Bound states of a waveguide junction with three leads

· · ↑
← A B
· C D
· ↓ ·

The lettered columns are 1 and 1 wide, and the rows, from the top, 2 and 1 high. Each arrow continues its row or column to infinity. With hard walls, bound the eigenvalues λₙ of −∇² below the continuum.

Bounds are rounded outwards (lower ones down, upper ones up). Gaps and binding energies come from the printed numbers.

The leads are 1 and 2 wide, so the continuum's edge is π²/4 = 2.467401. Cutting off the leads and separating these pieces, with Neumann conditions on all sides that aren't entirely wall, can only lower any level that lies below the edge:

piece | size | hard on | levels/π²
AB | 2×2 | right | (1/4)² + 0 = 1/16; too high: (1/4)² + (1/2)² = 5/16
CD | 2×1 | left, right | too high: (1/2)² + 0 = 1/4

With one value below 1/4, at most one level lies there. Hard walls around ABCD give 13/36, too high to show binding.

Cut each lead off. A hard wall at the cut raises the levels. A Robin wall with the coefficient κ = √(t − ε), where t is that lead's threshold, can only lower any level that lies below the energy ε. With ε at the edge, finite elements (Lehmann–Goerisch from below, Ritz from above) bracket the count:

lead kept, in widths | Robin levels ≥ | hard levels ≤ | count | time
0 | 2.148, 5.481 | 3.565 | 0 to 1 | 0.3 s
1/2 | 2.308, 3.956 | 2.662 | 0 to 1 | 0.4 s
3/2 | 2.362, 2.868 | 2.431, 3.512 | 1 | 0.5 s

Putting ε at the level gives the lower bound below, and trial tails that decay at the rate κ give the upper one. Binding is the edge minus the upper bound.

n | widest lead's κ | lower | upper | binding/edge | gap/binding
1 | 0.2852 | 2.38597 | 2.38602 | 3.30% | 0.061%

So exactly one level lies below the edge. The maps give the trial probabilities in percent (uncertified).

n = 1, with 49% in the leads:
34 12
 3  2